Rotating before bounding: six Majorana fermions with five couplings

The γᵢ are Hermitian, with γᵢγⱼ + γⱼγᵢ = 2δᵢⱼ, and act on 8 states, of both fermion parities. A string is a Hermitian product such as iγ₁γ₂, and squares to 1. Enclose the lowest eigenvalue E₀ of
  (a) H = 2iγ₁γ₂ − 3γ₁γ₂γ₃γ₅ − γ₁γ₂γ₃γ₆ − 2γ₁γ₂γ₄γ₆ + 2γ₂γ₃γ₅γ₆
  (b) H = −iγ₁γ₂ + γ₁γ₂γ₃γ₅ − γ₁γ₂γ₃γ₆ + γ₁γ₂γ₄γ₆ − γ₂γ₃γ₅γ₆

Bounds, including intermediate ones, are rounded outwards (lower ones down, upper ones up). Percentages come from the rounded numbers as printed.

(a) A sum Σ aP of mutually anticommuting strings squares to Σ a², so it is at least −√(Σ a²). Splitting the terms into such groups,
  −3γ₁γ₂γ₃γ₅ − γ₁γ₂γ₃γ₆ + 2γ₂γ₃γ₅γ₆ ≥ −√(9 + 1 + 4) = −√14
  2iγ₁γ₂ − 2γ₁γ₂γ₄γ₆ ≥ −4 (term by term)
and E₀ ≥ −4 − √14 ≥ −7.7417.

A unitary U = exp(iθG/2) keeps the spectrum but changes this bound, so G and θ can be chosen to improve it. A string P that anticommutes with G becomes U†PU = cP + i·sPG, where c = cos θ and s = sin θ. G = γ₁γ₃γ₅γ₆ with c = 0.96, s = 0.28 sends
  2iγ₁γ₂ → (48i/25)γ₁γ₂ + 0.56γ₂γ₃γ₅γ₆, −3γ₁γ₂γ₃γ₅ → −2.88γ₁γ₂γ₃γ₅ − (21i/25)γ₂γ₆, −γ₁γ₂γ₃γ₆ → −0.96γ₁γ₂γ₃γ₆ + (7i/25)γ₂γ₅, 2γ₂γ₃γ₅γ₆ → 1.92γ₂γ₃γ₅γ₆ − (14i/25)γ₁γ₂
and gives H′ = (34i/25)γ₁γ₂ + 2.48γ₂γ₃γ₅γ₆ − 2.88γ₁γ₂γ₃γ₅ − (21i/25)γ₂γ₆ − 0.96γ₁γ₂γ₃γ₆ + (7i/25)γ₂γ₅ − 2γ₁γ₂γ₄γ₆.

Grouping again,
  (34i/25)γ₁γ₂ − (21i/25)γ₂γ₆ ≥ −1.599
  (7i/25)γ₂γ₅ − 2γ₁γ₂γ₄γ₆ ≥ −2.02
  −2.88γ₁γ₂γ₃γ₅ − 0.96γ₁γ₂γ₃γ₆ + 2.48γ₂γ₃γ₅γ₆ ≥ −3.92
so E₀ ≥ −7.539.

For an upper bound, use the original H and start from the state with iγ₁γ₂ = −1, iγ₃γ₅ = iγ₄γ₆ = 1. Apply U in turn for
  G = iγ₁γ₆, c₁ = 12/13, s₁ = 5/13
  G = iγ₅γ₆, c₂ = 40/41, s₂ = 9/41
Only products of the fixed strings have nonzero means in the starting state, so ⟨iγ₁γ₂⟩ = −c₁ = −12/13, ⟨γ₁γ₂γ₃γ₅⟩ = c₁c₂ = 480/533, ⟨γ₁γ₂γ₃γ₆⟩ = c₁s₂ = 108/533, ⟨γ₁γ₂γ₄γ₆⟩ = c₂ = 40/41, ⟨γ₂γ₃γ₅γ₆⟩ = −s₁ = −5/13. This gives ⟨H⟩ = 2·(−12/13) − 3·(480/533) − 108/533 − 2·(40/41) + 2·(−5/13) = −3982/533 ≤ −7.4709.

Hence −7.539 ≤ E₀ ≤ −7.4709, a gap of 0.91% of the trial energy's depth below the spectrum's mean (at 0). Numerically (uncertified) E₀ ≈ −7.4772, so the lower bound has 91% of the slack.

(b) Grouping the terms,
  γ₁γ₂γ₃γ₅ − γ₁γ₂γ₃γ₆ − γ₂γ₃γ₅γ₆ ≥ −√(1 + 1 + 1) = −√3
  −iγ₁γ₂ + γ₁γ₂γ₄γ₆ ≥ −2 (term by term)
and E₀ ≥ −2 − √3 ≥ −3.7321.

G = iγ₃γ₄ with c = 0.6, s = 0.8 sends
  γ₁γ₂γ₃γ₅ → 0.6γ₁γ₂γ₃γ₅ − 0.8γ₁γ₂γ₄γ₅, −γ₁γ₂γ₃γ₆ → −0.6γ₁γ₂γ₃γ₆ + 0.8γ₁γ₂γ₄γ₆, γ₁γ₂γ₄γ₆ → 0.6γ₁γ₂γ₄γ₆ + 0.8γ₁γ₂γ₃γ₆, −γ₂γ₃γ₅γ₆ → −0.6γ₂γ₃γ₅γ₆ + 0.8γ₂γ₄γ₅γ₆
and gives H′ = −iγ₁γ₂ + 0.6γ₁γ₂γ₃γ₅ − 0.8γ₁γ₂γ₄γ₅ + 0.2γ₁γ₂γ₃γ₆ + 1.4γ₁γ₂γ₄γ₆ − 0.6γ₂γ₃γ₅γ₆ + 0.8γ₂γ₄γ₅γ₆.
G = γ₁γ₃γ₅γ₆ with c = 0.6, s = 0.8 sends
  −iγ₁γ₂ → −(3i/5)γ₁γ₂ − 0.8γ₂γ₃γ₅γ₆, 0.6γ₁γ₂γ₃γ₅ → 0.36γ₁γ₂γ₃γ₅ + (12i/25)γ₂γ₆, 0.2γ₁γ₂γ₃γ₆ → 0.12γ₁γ₂γ₃γ₆ − (4i/25)γ₂γ₅, −0.6γ₂γ₃γ₅γ₆ → −0.36γ₂γ₃γ₅γ₆ + (12i/25)γ₁γ₂
and gives H″ = −(3i/25)γ₁γ₂ − 1.16γ₂γ₃γ₅γ₆ + 0.36γ₁γ₂γ₃γ₅ + (12i/25)γ₂γ₆ − 0.8γ₁γ₂γ₄γ₅ + 0.12γ₁γ₂γ₃γ₆ − (4i/25)γ₂γ₅ + 1.4γ₁γ₂γ₄γ₆ + 0.8γ₂γ₄γ₅γ₆.
G = iγ₃γ₄ with c = 0.96, s = 0.28 sends
  −1.16γ₂γ₃γ₅γ₆ → −1.1136γ₂γ₃γ₅γ₆ + 0.3248γ₂γ₄γ₅γ₆, 0.36γ₁γ₂γ₃γ₅ → 0.3456γ₁γ₂γ₃γ₅ − 0.1008γ₁γ₂γ₄γ₅, −0.8γ₁γ₂γ₄γ₅ → −0.768γ₁γ₂γ₄γ₅ − 0.224γ₁γ₂γ₃γ₅, 0.12γ₁γ₂γ₃γ₆ → 0.1152γ₁γ₂γ₃γ₆ − 0.0336γ₁γ₂γ₄γ₆, 1.4γ₁γ₂γ₄γ₆ → 1.344γ₁γ₂γ₄γ₆ + 0.392γ₁γ₂γ₃γ₆, 0.8γ₂γ₄γ₅γ₆ → 0.768γ₂γ₄γ₅γ₆ + 0.224γ₂γ₃γ₅γ₆
and gives H‴ = −(3i/25)γ₁γ₂ − 0.8896γ₂γ₃γ₅γ₆ + 1.0928γ₂γ₄γ₅γ₆ + 0.1216γ₁γ₂γ₃γ₅ − 0.8688γ₁γ₂γ₄γ₅ + (12i/25)γ₂γ₆ + 0.5072γ₁γ₂γ₃γ₆ + 1.3104γ₁γ₂γ₄γ₆ − (4i/25)γ₂γ₅.

Grouping again,
  −(3i/25)γ₁γ₂ − (4i/25)γ₂γ₅ + (12i/25)γ₂γ₆ ≥ −0.52
  0.1216γ₁γ₂γ₃γ₅ + 0.5072γ₁γ₂γ₃γ₆ − 0.8896γ₂γ₃γ₅γ₆ ≥ −1.032
  −0.8688γ₁γ₂γ₄γ₅ + 1.3104γ₁γ₂γ₄γ₆ + 1.0928γ₂γ₄γ₅γ₆ ≥ −1.915
so E₀ ≥ −3.467.

For an upper bound, use the original H and start from the state with iγ₁γ₂ = iγ₃γ₅ = iγ₄γ₆ = 1. Apply U in turn for
  G = iγ₅γ₆, c₁ = 15/17, s₁ = −8/17
  G = γ₁γ₃γ₅γ₆, c₂ = 12/13, s₂ = −5/13
Then ⟨iγ₁γ₂⟩ = c₂ = 12/13, ⟨γ₁γ₂γ₃γ₅⟩ = −c₁c₂ = −180/221, ⟨γ₁γ₂γ₃γ₆⟩ = −s₁c₂ = 96/221, ⟨γ₁γ₂γ₄γ₆⟩ = −c₁ = −15/17, ⟨γ₂γ₃γ₅γ₆⟩ = −s₂ = 5/13. This gives ⟨H⟩ = −12/13 − 180/221 − 96/221 − 15/17 − 5/13 = −760/221 ≤ −3.4389.

Hence −3.467 ≤ E₀ ≤ −3.4389, a gap of 0.82% of the trial energy's depth below the spectrum's mean (at 0). Numerically E₀ ≈ −3.4495, so the lower bound has 62% of the slack.